Three-index conditions on a few orbitals: NaSe, (7e, 8o)

The bond length is set to 2.60 Å. H is the Coulomb Hamiltonian of 7 electrons in the 8 natural orbitals of a ²B₂ CASSCF/def2-TZVP solution, with 19 inner orbitals (10 a₁, 1 a₂, 4 b₁, 4 b₂) kept full. This finite model is defined by its integrals in double precision, and its lower bounds say nothing about the continuum.

Orbitals (C2v labels; main atomic weights; outer means beyond the valence shells):
1 (a₁): σ on Se; Se 4s 87%
2 (b₁): Se 4pπ
3 (a₁): σ on Se; Se 4p 86%, Se 4s 9%
4 (b₂): Se 4pπ
5 (b₁): outer Se dπ
6 (a₁): outer Se dσ
7 (a₁): outer Se dδ
8 (b₂): outer Se dπ

The determinant Φ with occupations |22210000⟩ and unpaired spins up lies at −2561.7262 hartree. E is H's lowest doublet eigenvalue, in millihartree (mEh) from there, and −E will be called the correlation energy. On which orbitals must T1 and T2′ be imposed to mend the DQG lower bound?

Energy bounds are rounded outwards (lower ones down, upper ones up). The gaps and percentages that follow come from the printed numbers.

⟨H⟩ is linear in the one- and two-electron density matrices (the moments), so its minimum under conditions that every state obeys is a lower bound, here certified in interval arithmetic. The minimizing moments are called the optimum. With annihilators a, occupations n = a†a and their total N, ⟨B†B⟩ ≥ 0 for any linear combination B of monomials aa (D), a†a† (Q) or a†a (G). For aaa (T1) or a†aa (T2), the three-electron terms cancel in ⟨B†B + BB†⟩ ≥ 0. T2′ is ⟨B†B + CC†⟩ ≥ 0, where C is of type a†aa and B adds single annihilators to it. With S_z = S = 1/2, the sum rules are ⟨X(N↑ − 4)⟩ = ⟨X(N↓ − 3)⟩ = ⟨XS₊⟩ = 0 for X = 1 or a†a.

Full CI (588 ²B₂ functions) gives a state Ψ with the leading weights |22210000⟩ 0.959, |21111100⟩ 0.0059, |12210010⟩ 0.0055, |12120001⟩ 0.0035, |22010200⟩ 0.0031, |21111010⟩ 0.0029 and occupations 1.987, 1.976, 1.965, 0.998, 0.021, 0.020, 0.016, 0.016. Another doublet lies only about 8.9 mEh higher, so an optimum may resemble a mixture of states more than Ψ. Ψ proves E ≤ −57.869 and is numerically exact, so a lower bound's gap to that is its own slack. DQG gives E ≥ −75.14 in 1.5 s, a gap of 17.271 mEh, or 30% of the correlation energy.

Restricted to k orbitals, T1 and T2′ are matrices with one row for each operator, or C(2k,3) + 2k C(2k,2) + 2k rows. The DQG optimum, with (uncertified) occupations 1.977, 1.682, 1.946, 1.295, 0.028, 0.026, 0.022, 0.024, violates them by over 10⁻⁵ on 4 of the 28 pairs, 36 of the 56 triples and 66 of the 70 quadruples of orbitals. An eigenvalue is the least value of a condition's mean square over B with coefficients of norm 1. Each line below adds the conditions on one of the most violated sets to DQG, or on all sets of a size at once, as separate matrices.
orbitals | rows | lowest eigenvalue | E ≥ | DQG gap closed
{1,3} | 32 | −0.0010 | −75.12 | 0.1%
{1,8} | 32 | −0.00099 | −75.13 | 0.1%
{1,3,7} | 116 | −0.0052 | −74.43 | 4.1%
{1,4,7} | 116 | −0.0042 | −74.68 | 2.7%
{1,2,7} | 116 | −0.0035 | −75.02 | 0.7%
{1,2,4,7} | 288 | −0.0067 | −74.08 | 6.1%
{1,3,6,7} | 288 | −0.0063 | −73.91 | 7.1%
{1,3,4,7} | 288 | −0.0062 | −73.46 | 9.7%
{2,4,5,8} | 288 | −0.0061 | −74.66 | 2.8%
all pairs | 896 | – | −75.11 | 0.2%
all triples | 6496 | – | −73.70 | 8.3%

Now grow the best of those quadruples, 1, 3 [σ on Se], 4 [Se 4pπ] and 7 [outer Se dδ], by adding each time the orbital that exposes the lowest eigenvalue. The DQG optimum violates T1 on the set. Take B₁ = a₄↓a₁↓a₁↑ and B₂ = a₇↑a₄↓a₁↓ (braces are anticommutators).
rounded mean of | Ψ | DQG
{B₁†, B₁} = n₁↑n₁↓n₄↓ + (1−n₁↑)(1−n₁↓)(1−n₄↓) = 1 − n₁↑ − n₁↓ − n₄↓ + n₁↑n₁↓ + n₁↑n₄↓ + n₁↓n₄↓ | 0.0019 | 0.3034
{B₂†, B₂} = n₁↓n₄↓n₇↑ + (1−n₁↓)(1−n₄↓)(1−n₇↑) | 0.0021 | 0.0008
{B₁†, B₂} = [n₁↓n₄↓ − (1−n₁↓)(1−n₄↓)]a†₁↑a₇↑ = −(1 − n₁↓ − n₄↓)a†₁↑a₇↑ | −0.0006 | −0.0285
In the last column the cross term's size exceeds the Cauchy–Schwarz limit √(0.3034×0.0008) = 0.0156. For B = B₁ + 7B₂, ⟨B†B + BB†⟩ = 0.3034 + 49×0.0008 − 14×0.0285 = −0.0564, against 0.0964 in Ψ.
The DQG optimum violates T2′ on the set. Take B₁ = a†₇↑a₄↓a₁↓ and B₂ = a†₁↑a₄↓a₁↓.
rounded mean of | Ψ | DQG
{B₁†, B₁} = n₁↓n₄↓(1−n₇↑) + (1−n₁↓)(1−n₄↓)n₇↑ = n₇↑ + n₁↓n₄↓ − n₁↓n₇↑ − n₄↓n₇↑ | 0.0015 | 0.3027
{B₂†, B₂} = (1−n₁↑)n₁↓n₄↓ + n₁↑(1−n₁↓)(1−n₄↓) | 0.0018 | 0.0001
{B₁†, B₂} = −[n₁↓n₄↓ − (1−n₁↓)(1−n₄↓)]a†₁↑a₇↑ = (1 − n₁↓ − n₄↓)a†₁↑a₇↑ | 0.0006 | 0.0285
In the last column the cross term's size exceeds the Cauchy–Schwarz limit √(0.3027×0.0001) = 0.0055. For B = B₁ − 7B₂, ⟨B†B + BB†⟩ = 0.3027 + 49×0.0001 − 14×0.0285 = −0.0914, against 0.0813 in Ψ. With 288 rows on {1,3,4,7} (0.9 s), E ≥ −73.46: 9.7% of the DQG gap is closed.

Adding orbital 2, 5, 6 or 8 would expose an eigenvalue of −0.0065, −0.0029, −0.0045 or −0.0048, so 2 [Se 4pπ] is next. The previous optimum violates T1 on the enlarged set. For B = a₇↑a₄↑a₂↑, {B†, B} = n₂↑n₄↑n₇↑ + (1−n₂↑)(1−n₄↑)(1−n₇↑) = 1 − n₂↑ − n₄↑ − n₇↑ + n₂↑n₄↑ + n₂↑n₇↑ + n₄↑n₇↑ has the mean 0.003 in Ψ, but −0.003 in that optimum.
The previous optimum violates T2′ on the enlarged set. Take B₁ = a†₄↑a₂↓a₁↓ and B₂ = a†₂↑a₄↓a₁↓.
rounded mean of | Ψ | optimum
{B₁†, B₁} = n₁↓n₂↓(1−n₄↑) + (1−n₁↓)(1−n₂↓)n₄↑ = n₄↑ + n₁↓n₂↓ − n₁↓n₄↑ − n₂↓n₄↑ | 0.0051 | 0.0048
{B₂†, B₂} = n₁↓(1−n₂↑)n₄↓ + (1−n₁↓)n₂↑(1−n₄↓) | 0.0023 | 0.0003
{B₁†, B₂} = −[n₁↓ + (1−n₁↓)]a†₂↑a†₂↓a₄↓a₄↑ = −a†₂↑a†₂↓a₄↓a₄↑ | 0.0000 | 0.0039
In the last column the cross term's size exceeds the Cauchy–Schwarz limit √(0.0048×0.0003) = 0.0012. For B = B₁ − B₂, ⟨B†B + BB†⟩ = 0.0048 + 0.0003 − 2×0.0039 = −0.0027, against 0.0074 in Ψ. With 580 rows on {1,2,3,4,7} (1.3 s), E ≥ −72.11: 18% of the DQG gap is closed.

Adding orbital 5, 6 or 8 would expose an eigenvalue of −0.0061, −0.0054 or −0.0060, so 5 [outer Se dπ] is next. The previous optimum violates T1 on the enlarged set. Take B₁ = a₅↑a₄↑a₃↑ and B₂ = a₇↑a₄↑a₂↑.
rounded mean of | Ψ | optimum
{B₁†, B₁} = n₃↑n₄↑n₅↑ + (1−n₃↑)(1−n₄↑)(1−n₅↑) = 1 − n₃↑ − n₄↑ − n₅↑ + n₃↑n₄↑ + n₃↑n₅↑ + n₄↑n₅↑ | 0.0059 | 0.0060
{B₂†, B₂} = n₂↑n₄↑n₇↑ + (1−n₂↑)(1−n₄↑)(1−n₇↑) | 0.0028 | 0.0003
{B₁†, B₂} = [n₄↑ + (1−n₄↑)]a†₃↑a†₅↑a₇↑a₂↑ = a†₃↑a†₅↑a₇↑a₂↑ | −0.0024 | −0.0038
In the last column the cross term's size exceeds the Cauchy–Schwarz limit √(0.0060×0.0003) = 0.0013. For B = B₁ + 2B₂, ⟨B†B + BB†⟩ = 0.0060 + 4×0.0003 − 4×0.0038 = −0.0080, against 0.0075 in Ψ.
The previous optimum violates T2′ on the enlarged set. Take B₁ = a†₄↓a₇↑a₅↑, B₂ = a†₇↓a₅↑a₄↑ and B₃ = a†₅↓a₇↑a₄↑.
rounded mean of | Ψ | optimum
{B₁†, B₁} = (1−n₄↓)n₅↑n₇↑ + n₄↓(1−n₅↑)(1−n₇↑) = n₄↓ − n₄↓n₅↑ − n₄↓n₇↑ + n₅↑n₇↑ | 0.0047 | 0.2806
{B₂†, B₂} = n₄↑n₅↑(1−n₇↓) + (1−n₄↑)(1−n₅↑)n₇↓ | 0.0081 | 0.0114
{B₃†, B₃} = n₄↑(1−n₅↓)n₇↑ + (1−n₄↑)n₅↓(1−n₇↑) | 0.0051 | 0.0008
{B₁†, B₂} = [n₅↑ + (1−n₅↑)]a†₇↑a†₇↓a₄↓a₄↑ = a†₇↑a†₇↓a₄↓a₄↑ | −0.0003 | −0.0292
{B₁†, B₃} = −[n₇↑ + (1−n₇↑)]a†₅↑a†₅↓a₄↓a₄↑ = −a†₅↑a†₅↓a₄↓a₄↑ | 0.0002 | −0.0152
{B₂†, B₃} = −[n₄↑ + (1−n₄↑)]a†₅↑a†₅↓a₇↓a₇↑ = −a†₅↑a†₅↓a₇↓a₇↑ | −0.0025 | −0.0018
For B = B₁ + 3B₂ + 8B₃, the last column gives ⟨B†B + BB†⟩ = 0.2806 + 9×0.0114 + 64×0.0008 − 6×0.0292 − 16×0.0152 − 48×0.0018 = −0.0704, against 0.2854 in Ψ. With 1,024 rows on {1,2,3,4,5,7} (2.4 s), E ≥ −70.31: 28% of the DQG gap is closed.

Adding orbital 6 or 8 would expose an eigenvalue of −0.0079 or −0.011, so 8 [outer Se dπ] is next. With 1,652 rows on {1,2,3,4,5,7,8} (4.8 s), E ≥ −65.39: 56% of the DQG gap is closed.

Orbital 6 [outer Se dσ] comes last. With 2,496 rows on {1,2,3,4,5,6,7,8} (12 s), E ≥ −58.177: 98% of the DQG gap is closed, and 0.308 mEh (0.53% of the correlation energy) is left.

So 7 of the 8 orbitals, with 66% of the rows, bring 57% of what all 8 gain.